The Neumann gap of an octomino

· · A · ·
· B C D E
F G H · ·

With ∂ψ/∂n = 0 on the boundary of these 8 unit squares, the continuum −∇² has λ₁ = 0. Bound λ₂. How good are the upper bounds from its area and moments?

Bounds are rounded outwards (lower ones down, upper ones up). Widths and ratios come from the printed bounds.

Let m be the mean of ψ on a square. Over adjacent pairs, Σ(m − m′)² ≤ ∫|∇ψ|², and the variance within the squares is at most ∫|∇ψ|²/π². Adding the variances between and within them gives 1/λ₂ ≤ 1/a + 1/π², where a is the gap of the squares' graph Laplacian.

Dropping GH leaves a tree. Join every pair of squares by its path. By Cauchy–Schwarz, 8/a is at most the largest total length of the paths through one link.

link | smaller side | sizes | each side's summed distances to it | total length
BC | BFG | 3, 5 | 3, 5 | 3×5 + 5×3 + 3×5 = 45
BG | FG | 2, 6 | 1, 10 | 2×6 + 6×1 + 2×10 = 38
CD | DE | 2, 6 | 1, 8 | 2×6 + 6×1 + 2×8 = 34
FG | F | 1, 7 | 0, 16 | 7 + 16 = 23
DE | E | 1, 7 | 0, 14 | 7 + 14 = 21
AC | A | 1, 7 | 0, 10 | 7 + 10 = 17
CH | H | 1, 7 | 0, 10 | 7 + 10 = 17

So a ≥ 8/45 and λ₂ ≥ 0.174. The full Laplacian has the diagonal (1, 2, 4, 2, 1, 1, 3, 2). With 0.358 taken off it, the pivots are 0.642, 1.64, 1.48, 0.964, −0.395, 0.642, 0.511, 0.0047. Only E's is negative, so a > 0.358 and λ₂ ≥ 0.345. From above, try a bilinear ψ with these corner values:

  ·   ·   3   2   ·   ·
  ·  −8  −2   5  18  24
−17 −12  −6   3  18  24
−16 −14  −7  −5   ·   ·

Summed from A to H, ∫|∇ψ|² = (124 + 312 + 442 + 1186 + 216 + 84 + 268 + 352)/6 = 1492/3, ∫ψ² = (190 + 1920 + 220 + 4948 + 15984 + 7872 + 3556 + 670)/36 = 8840/9 and ∫ψ = −5/4. Without its mean, ψ gives λ₂ ≤ 0.507. On triangles of diameter h, Crouzeix–Raviart elements with Liu's correction, and conforming linear ones, give these lower and upper bounds:

h | edges | lower | upper | width/upper | time
1 | 56 | 0.390 | 0.507 | 23% | 9 ms
1/2 | 208 | 0.421 | 0.466 | 9.7% | 20 ms
1/4 | 800 | 0.434 | 0.451 | 3.8% | 30 ms
1/8 | 3136 | 0.4388 | 0.4454 | 1.5% | 0.1 s (also bounding λ₃ to λ₆)

From the picture's lower left corner, the centroid is (19/8, 5/4), the variances of x and y are 277/192 and 25/48, and their covariance is 11/32. So 3x + y, less its mean, gives λ₂ ≤ 0.643, which is 1.4 times the table's 0.4454. The disc of equal area (Szegő–Weinberger) gives 1.8412²π/8 ≤ 1.34, or 3.0 times.